Rabi-coupled bosons on the diamond chain at filling 1/2

Each site of the infinite diamond chain (each hub A is linked to the next through two B sites, which share a rung) holds any number of bosons a and b, with n = n_a + n_b. An A site (1/3 of all) has 4 side bonds, and a B site has 2 side bonds and 1 rung bond.
H = −Σ_side K_ij − Σ_rung K_ij + Σ u_i, with K_ij = a_i†a_j + b_i†b_j + h.c. and u = 20n_a(n_a − 1) + 20n_b(n_b − 1) − ½(a†b + b†a).
Bound e, the lowest energy per site at mean density ⟨n⟩ = 1/2.

Bounds and percentage ranges are rounded outwards (lower ends down, upper ends up). Gaps and other percentages come from the printed numbers.

Anderson's bound writes H as a sum of overlapping cluster Hamiltonians h, each at least its lowest level. A chemical potential handles the density: replacing u by v = u + 3.1n shifts e by 1.55. Each h conserves N = Σ n, so small N can be diagonalized (levels at or near the minimum are rounded down, to certified floors). For the tail of large N, h is bounded by a sum of one-site floors, since ±K_ij ≤ n_i + n_j, and minimizing over the composition, with a†b + b†a ≤ n, gives u ≥ 10n² − (41/2)n.
A side bond, from A to B, has h = −K₁₂ + ¼v₁ + (1/3)v₂. For N = 0…4 the lowest levels are 0, −0.2476, −0.243, 1.16, 2.915. For whole n the floor is 2.5n² − 5.35n ≥ 8n − 17.55 on A and (10/3)n² − 6.8n ≥ 8n − 244/15 on B, so h ≥ 8N − 2029/60, which is at least 6.1833 from N = 5 on.
A rung bond has h = −K₁₂ + (1/3)(v₁ + v₂). For N = 0…4 the lowest levels are 0, −0.1334, 0.023, 1.584, 3.527. For whole n the floor is (10/3)n² − 6.8n ≥ 10n − 20.4 on each end, so h ≥ 10N − 40.8, which is at least 9.2 from N = 5 on.
So e ≥ −1.55 + 4/3 × (−0.2476) + 1/3 × (−0.1334) ≥ −1.925.

For the star of bonds around an A site, let h be 0.92u + 2.31n at the centre, plus the mean of 1.2u + 2.64n − 3.48K over its 4 side neighbours. For N = 0…6 the lowest levels are 0, −0.685, −1.076, −1.0778, −0.835, −0.359, 0.346, and none is below 1.306 from there to N = 10. For whole n the floor is 9.2n² − 20.03n ≥ 9n − 21.26 on the centre and 3n² − 6.36n ≥ 9n − 19.08 on each of 4 tips, so h ≥ 9N − 97.58, which is at least 1.42 from N = 11 on.
For the star of bonds around a B site, let h be 0.3u + 0.74n at the centre, plus the mean of 0.04u + 0.09n − 0.26K over its 2 side neighbours, plus 0.1u + 0.43n − 0.5K for its rung neighbour. For N = 0…5 the lowest levels are 0, −0.122, −0.178, −0.176, −0.132, −0.029, and none is below 0.155 from there to N = 11. For whole n the floor is 3n² − 6.17n ≥ 1.5n − 4.67 on the centre, 0.2n² − 0.495n ≥ 1.5n − 4.975 on each of 2 tips and n² − 2.12n ≥ 1.5n − 3.24 on one tip, so h ≥ 1.5N − 17.86, which is at least 0.14 from N = 12 on.
The stars add up to H with u replaced by u + 2.49n, so e ≥ −1.245 + 1/3 × (−1.0778) + 2/3 × (−0.178) ≥ −1.723.

Trial states bound e from above. The best Gutzwiller product of one-site states that was found has probabilities P(0), P(1), … ≈ 0.510, 0.419, 0.071, <0.001, … with |⟨a⟩| = 0.47 and |⟨b⟩| = 0.47 on A, and 0.579, 0.374, 0.047, <0.001, … with |⟨a⟩| = 0.44 and |⟨b⟩| = 0.44 on B. From its unrounded amplitudes, on-site energy −0.152 and hopping −1.36 give e ≤ −1.512. Products of clusters of 2 sites, holding 1/4 of the side bonds and 1/2 of the rung bonds, give −1.530. Matrix-product states of bond dimension 2, 4, 8 and 12 give −1.580, −1.619, −1.626 and −1.627.

In the table, a cluster's bonds first have equal weights within a class, each with its share of its ends. Then each u, n and bond gets its own weight. The chemical potential is optimized for every entry. Sectors up to the listed N (lower for a row's smaller clusters) are certified one by one, on symmetric states, which hold the lowest level by Perron–Frobenius. A star's rim is the bonds among its tips. Gaps from the reweighted bounds to −1.627 are relative to T = 1.47, the size of the hopping energy in the matrix-product state.
clusters | sites | N ≤ | states in the largest sector | e ≥ (equal) | e ≥ (reweighted) | gap | seconds
bonds | 2, 2 | 18 | 1330 | −1.925 | −1.920 | 20% | 0.9
pairs of adjacent bonds of one class + rung bonds | 3, 3, 2 | 8 | 671 | −1.835 | −1.807 | 12% | 0.6
triangles | 3 | 8 | 671 | −1.811 | −1.811 | 13% | 0.1
two triangles on one bond | 4 | 10 | 5408 | −1.761 | −1.761 | 9.1% | 0.5
stars | 5, 4 | 16 | 107728 | −1.741 | −1.723 | 6.5% | 43
stars with their rims | 5, 4 | 13 | 69568 | −1.733 | −1.707 | 5.4% | 18

Once averaged over the lattice's symmetries, a state has the same ⟨n⟩, ⟨u⟩ and ⟨K⟩ throughout each class, and reweighting exploits that. The optimum of the equally weighted stars with their rims has these uncertified averages:
part | averages | its best share of the class's u or K
α: 1 A site of degree 4 | ⟨n⟩ = 0.62, ⟨u⟩ = −0.151 | 0.99
β: 4 B sites of degree 2 | ⟨n⟩ = 0.46, ⟨u⟩ = −0.150 | 1.00
4 side bonds α–β | ⟨K⟩ = 0.97 | 1.00
2 rung bonds β–β | ⟨K⟩ = 0.87 | 1.00
γ: 2 B sites of degree 3 | ⟨n⟩ = 0.47, ⟨u⟩ = −0.139 | <0.01
δ: 2 A sites of degree 2 | ⟨n⟩ = 0.53, ⟨u⟩ = −0.155 | 0.01
4 side bonds γ–δ | ⟨K⟩ = 0.97 | <0.01
1 rung bond γ–γ | ⟨K⟩ = 0.90 | <0.01
After reweighting, and leaving out any cluster whose bonds get almost no weight, ⟨u⟩ = −0.152 on A sites, ⟨u⟩ = −0.144 on B sites, ⟨K⟩ = 0.96 on side bonds and ⟨K⟩ = 0.83 on rung bonds. Leaving the weights of n, of u or of the bonds unoptimized gives −1.733, −1.724 or −1.729. With all weights free, also making equivalent sites agree on every P(n) up to n = 4 adds nothing visible. Thus −1.707 ≤ e ≤ −1.627, and the Gutzwiller bound is too high by 7.8% to 14% of T.

With the hopping scaled by s, using reweighted two triangles on one bond:
s | e ≥ | Gutzwiller e ≤
1/4 | −0.589 | −0.525
1/2 | −0.967 | −0.844
3/4 | −1.360 | −1.174
5/4 | −2.167 | −1.854
3/2 | −2.575 | −2.202
2 | −3.398 | −2.912
As e is concave in s, the true hopping energy at s = 1 is at least (−3.398 + 1.627)/1 = −1.771 and at most (−1.627 + 0.589)/0.75 = −1.384.